8 to 52 fermions held together by a logarithmic potential

N identical fermions move in the three-dimensional continuum at zero total momentum, with H = Σpᵢ²/2m + Σv(rᵢⱼ) over all pairs and v(r) = ln r. Units are ħ = m = 1. They have four spin states. Bound the bottom E of the spectrum when these hold 3 + 2 + 2 + 1, 4 + 3 + 3 + 2, 10 + 5 + 5 + 1 or 35 + 7 + 7 + 3 particles.

Bounds are rounded outwards (lower ones down, upper ones up), with each boson energy in the summary rounded up. Gaps come from the printed numbers.

Pairs. At zero total momentum H is the sum over pairs of ap² + v with a = 2/N (Hall–Post), so an even pair is above that operator's lowest even level, and an odd pair above its lowest odd one. Even pairs outnumber odd ones by at most Σ(column − row) over the Young diagram whose columns are the spin populations.
Stars. H is also half the sum, over each choice of a central particle, of the others moving independently around it in ap² + v with a = 1/(N − 1) (Lévy-Leblond). They must fill its levels by Pauli's rule. Let Fₙ be the sum of the lowest n states; labels such as 1p count the levels within a partial wave. A spin state with n particles then contributes [(N − n)Fₙ + nFₙ₋₁]/2.
Upper bounds come from determinants of oscillator orbitals, the lowest being exp(−r²/2s), filled in the order x, y, z, xx, xy, xz, yy, …. With Q quanta, their internal kinetic energy is (Q + (3/2)(N − 1))/2s, and their potential energy is a sum of Talmi integrals Iₖ, the means of v in the densities r²ᵏ exp(−r²/2s). As v is concave in r², any tangent α + λr² lies above it, and that solvable problem bounds E from the same side (envelope theory).

N = 3 + 2 + 2 + 1. At a = 1/4 the even and odd levels are at least 0.3511 and 0.9479. The diagram gives 4, so at least 12 of the 28 pairs are odd, and E ≥ 16 × 0.3511 + 12 × 0.9479 ≥ 16.99. At a = 1/7 the lowest states are at or above 0.0713 (1s) and 0.6681 (1p ×3), so E ≥ 2.5 F₃ + 7.5 F₂ + 5.5 F₁ = 2.5 × 1.4075 + 7.5 × 0.7394 + 5.5 × 0.0713 ≥ 9.45. The determinant has Q = 4 and ⟨H⟩ = 7.25/s + (59/4)I₀ + (21/2)I₁ + (11/4)I₂. At s = 0.518, I₀, I₁, … ≈ 0.03593, 0.3693, 0.5693, so ⟨H⟩ ≈ 14.00 + 5.97 and E ≤ 19.97. The tangent at r = 1.47 has α ≈ −0.1147 and λ ≈ 0.2314, so E ≤ 28α + 14.5√(16λ) ≤ 24.69.

N = 4 + 3 + 3 + 2. At a = 1/6 the even and odd levels are at least 0.1484 and 0.7452. The diagram gives 2, so at least 32 of the 66 pairs are odd, and E ≥ 34 × 0.1484 + 32 × 0.7452 ≥ 28.89. At a = 1/11 the lowest states are at or above −0.1547 (1s) and 0.4421 (1p ×3), so E ≥ 4 F₄ + 11 F₃ + 8 F₂ + F₁ = 4 × 1.1716 + 11 × 0.7295 + 8 × 0.2874 + 1 × (−0.1547) ≥ 14.85. The determinant has Q = 8 and ⟨H⟩ = 12.25/s + (113/4)I₀ + (55/2)I₁ + (41/4)I₂. At s = 0.371, I₀, I₁, … ≈ −0.1310, 0.2024, 0.4024, so ⟨H⟩ ≈ 33.02 + 5.99 and E ≤ 39.01. The tangent at r = 1.29 has α ≈ −0.2454 and λ ≈ 0.3005, so E ≤ 66α + 24.5√(24λ) ≤ 49.60.

N = 10 + 5 + 5 + 1. At a = 2/21 the even and odd levels are at least −0.1314 and 0.4654. The diagram gives −47, so on average at least 128.5 of the 210 pairs are odd, and E ≥ 81.5 × (−0.1314) + 128.5 × 0.4654 ≥ 49.09. At a = 1/20 the lowest states are at or above −0.4536 (1s), 0.1432 (1p ×3), 0.3495 (2s) and 0.5154 (1d ×5), so E ≥ 5.5 F₁₀ + 5 F₉ + 16 F₅ + 5 F₄ + 10 F₁ = 5.5 × 2.9025 + 5 × 2.3871 + 16 × 0.3255 + 5 × (−0.0240) + 10 × (−0.4536) ≥ 28.45. The determinant has Q = 25 and ⟨H⟩ = 27.5/s + (3555/64)I₀ + (1667/16)I₁ + (1/32)I₂ + (683/16)I₃ + (483/64)I₄. At s = 0.262, I₀, I₁, … ≈ −0.3049, 0.02845, 0.2284, 0.3713, 0.4824, so ⟨H⟩ ≈ 104.96 + 5.53 and E ≤ 110.49. The tangent at r = 1.2 has α ≈ −0.31768 and λ ≈ 0.34722, so E ≤ 210α + 55√(42λ) ≤ 143.33.

N = 35 + 7 + 7 + 3. At a = 1/26 the even and odd levels are at least −0.5848 and 0.0120. The diagram gives −610, so at least 968 of the 1326 pairs are odd, and E ≥ 358 × (−0.5848) + 968 × 0.0120 ≥ −197.8. At a = 1/51 the lowest states are at or above −0.9216 (1s), −0.3248 (1p ×3), −0.1185 (2s), 0.0473 (1d ×5), 0.1850 (2p ×3), 0.3182 (1f ×7), 0.3237 (3s), 0.4215 (2d ×5), 0.5250 (3p ×3) and 0.5312 (1g ×9), so E ≥ 8.5 F₃₅ + 17.5 F₃₄ + 45 F₇ + 7 F₆ + 24.5 F₃ + 1.5 F₂ = 8.5 × 8.1978 + 17.5 × 7.6666 + 45 × (−1.9199) + 7 × (−1.9672) + 24.5 × (−1.5712) + 1.5 × (−1.2464) ≥ 63.3. The determinant has Q = 125 and ⟨H⟩ = 100.75/s + ⟨V⟩. At s = 0.152, ⟨H⟩ ≈ 662.8 − 87.2 and E ≤ 575.6. The tangent at r = 1.1 has α ≈ −0.40469 and λ ≈ 0.41322, so E ≤ 1326α + 201.5√(104λ) ≤ 784.4.

Summary. The first bound puts every pair in the even level. The gap is between the best lower bound and the upper one, relative to the trial state's kinetic energy.
N | no Pauli rule | parity | stars | upper bound | gap
3 + 2 + 2 + 1 | 9.83 | 16.99 | 9.45 | 19.97 | 21% (parity)
4 + 3 + 3 + 2 | 9.79 | 28.89 | 14.85 | 39.01 | 31% (parity)
10 + 5 + 5 + 1 | −27.60 | 49.09 | 28.45 | 110.49 | 58% (parity)
35 + 7 + 7 + 3 | −775.5 | −197.8 | 63.3 | 575.6 | 77% (stars)
Subtracting the energy of a Gaussian state of as many bosons proves that antisymmetry costs at least 16.99 − 10.49 = 6.50 for N = 8, 28.89 − 11.34 = 17.55 for N = 12, 49.09 + 22.70 = 71.79 for N = 21 and 63.3 + 744.5 = 807.8 for N = 52.